Glauber dynamics of the three-state Potts model on the star lattice 3.12.12

Every site of the star lattice 3.12.12 (each site has 2 triangle bonds and 1 linking bond) has a colour a, b or c. A configuration's weight has a factor 3 per triangle bond with equal colours, 2 per linking bond with equal colours and 2 per a. At rate 1 each site is redrawn given the rest. Bound the generator's least nonzero decay rate Δ, for all large periodic systems whose sides are multiples of 6 cells.

All bounds and ranges are rounded outwards (lower limits down, upper ones up). The percentage width comes from the printed bounds.

Dobrushin's bound. A one-site difference between two coupled copies heals at rate 1. It spreads to a neighbour no faster than its influence, the total variation by which it changes that neighbour's law. So Δ ≥ 1 − Σ influence. Throughout, outside neighbours are treated as independent, even if shared or adjacent, which only adds cases. A site's law, as one neighbour (the partner) changes, with one row for each value of its odds, up to symmetry:
other neighbours | odds a:b:c without the partner | odds if the partner is a, b, c | influence
triangle bond:
triangle a, linking a | 12:1:1 | 36:1:1, 12:3:1, 12:1:3 | 15/76
triangle b, linking a | 4:3:1 | 12:3:1, 4:9:1, 4:3:3 | 13/28
triangle b, linking c | 2:3:2 | 6:3:2, 2:9:2, 2:3:6 | 60/143
triangle a, linking b | 6:2:1 | 18:2:1, 6:6:1, 6:2:3 | 36/91
linking bond:
triangle aa | 18:1:1 | 36:1:1, 18:2:1, 18:1:2 | 12/133
triangle ab | 6:3:1 | 12:3:1, 6:6:1, 6:3:2 | 15/52
triangle bc | 2:3:3 | 4:3:3, 2:6:3, 2:3:6 | 3/11
triangle bb | 2:9:1 | 4:9:1, 2:18:1, 2:9:2 | 3/14
Here 1 − (2·13/28 + 1·15/52) is about −0.22, so it fails.

Pairs. Minus the generator is a sum H of projectors hₓ = 1 − (conditional average over site x), which commute unless adjacent, so H² ≥ H + Σ{h,h′} over bonds. Also {h,h′} ≥ −c(h + h′), with c the two sites' maximal correlation given the rest. The largest distinct values:
bond | their odds without each other | joint weights | c²
triangle | 6:2:1, 4:3:1 | [[72,18,6], [8,18,2], [4,3,3]] | 0.1756
triangle | 4:3:1, 4:3:1 | [[48,12,4], [12,27,3], [4,3,3]] | 0.2115
triangle | 4:3:1, 2:3:2 | [[24,12,8], [6,27,6], [2,3,6]] | 0.1867
triangle | 2:3:2, 2:3:2 | [[12,6,4], [6,27,6], [4,6,12]] | 0.1760
linking | 6:3:1, 6:3:1 | [[72,18,6], [18,18,3], [6,3,2]] | 0.0793
linking | 6:3:1, 2:9:1 | [[24,54,6], [6,54,3], [2,9,2]] | 0.0568
linking | 6:3:1, 2:3:3 | [[24,18,18], [6,18,9], [2,3,6]] | 0.0650
linking | 2:3:3, 2:3:3 | [[8,6,6], [6,18,9], [6,9,18]] | 9/121
So c ≤ 0.4599 on triangle bonds and 0.2817 on linking bonds. Then 1 − (2·0.4599 + 1·0.2817) is about −0.20, so it fails.

The coefficient of h may depend on the other sites, which h leaves alone. An exact check shows {h,h′} + ah + a′h′ ≥ 0 with these a, listed by the site's odds without its partner, for partner a, b, c:
linking bond: 18:1:1 → 0.0917, 0.0806, 0.0806; 6:3:1 → 0.3343, 0.2036, 0.2784; 6:1:3 → 0.3343, 0.2784, 0.2036; 2:9:1 → 0.237, 0.311, 0.1842; 2:3:3 → 0.2345, 0.2823, 0.2823; 2:1:9 → 0.237, 0.1842, 0.311
triangle bond: 12:1:1 → 0.4517, 0.1081, 0.1081; 6:2:1 → 0.4573, 0.3096, 0.1952; 6:1:2 → 0.4573, 0.1952, 0.3096; 4:3:1 → 0.5527, 0.3791, 0.3803; 2:6:1 → 0.4819, 0.3421, 0.3517; 4:1:3 → 0.5527, 0.3803, 0.3791; 2:3:2 → 0.5215, 0.4055, 0.3612; 2:2:3 → 0.5215, 0.3612, 0.4055; 2:1:6 → 0.4819, 0.3517, 0.3421
Over its bonds, a site's a add up, for example, to 0.3343 + 0.1081 + 0.5527 = 0.9951 amid triangle ab, linking a; 0.2036 + 0.3096 + 0.4819 = 0.9951 amid triangle ab, linking b; 0.3343 + 0.1081 + 0.5527 = 0.9951 amid triangle ac, linking a; 0.2036 + 0.3096 + 0.4819 = 0.9951 amid triangle ac, linking c; 0.237 + 2·0.3791 = 0.9952 amid triangle bb, linking a; 0.311 + 2·0.3421 = 0.9952 amid triangle bb, linking b; 0.237 + 2·0.3791 = 0.9952 amid triangle cc, linking a. The largest possible sum is 0.9952, so Δ ≥ 0.0048.

Clusters. A semidefinite program shares the products in H² among the bonds and the connected sets of k sites, so that each set's Σb{h,h′} + Σah is ≥ 0 for every boundary. Then Δ ≥ 1 − Σa, summed over the sets that contain a site.
k | shapes | boundary cases | Δ ≥ (each a constant) | Δ ≥ (each a depends on the neighbours) | unknowns in the latter | seconds
2 | 2 | 66 | fails (≈ −0.20) | 0.00500 | 45 | 0.07
3 | 2 | 238 | fails (≈ −0.030) | 0.0998 | 139 | 3
Without the positive products of non-neighbours, k = 3 gives 0.0899.

Upper bound. Δ ≤ ⟨H²⟩/⟨H⟩ for any test function. Take Σεₓuₓ, with u = 1, 0, 0 on a, b, c and ε of one sign. With dₓ = hₓuₓ, the ratio is 1 + 2Σ_bonds Re(ε*ε′)⟨dd′⟩/Σ_sites |ε|²⟨d²⟩. Each average lies between its extremes over all boundary conditions of a surrounding patch:
patch | ⟨d²⟩ | ⟨dd′⟩ triangle | ⟨dd′⟩ linking | Δ ≤
6 sites (0.02 s) | 0.08 to 0.14 | −0.0484 to −0.0222 | −0.0202 to −0.0097 | 0.614
10 sites (0.05 s) | 0.085 to 0.115 | −0.0374 to −0.0241 | −0.0178 to −0.0103 | 0.492
12 sites (0.2 s) | 0.087 to 0.107 | −0.0329 to −0.0249 | −0.0166 to −0.0105 | 0.437
Per cell, the last is 1 + (−12·0.0249 − 6·0.0105)/(6·0.107). So 0.0998 ≤ Δ ≤ 0.437, a width of 77% of the upper bound.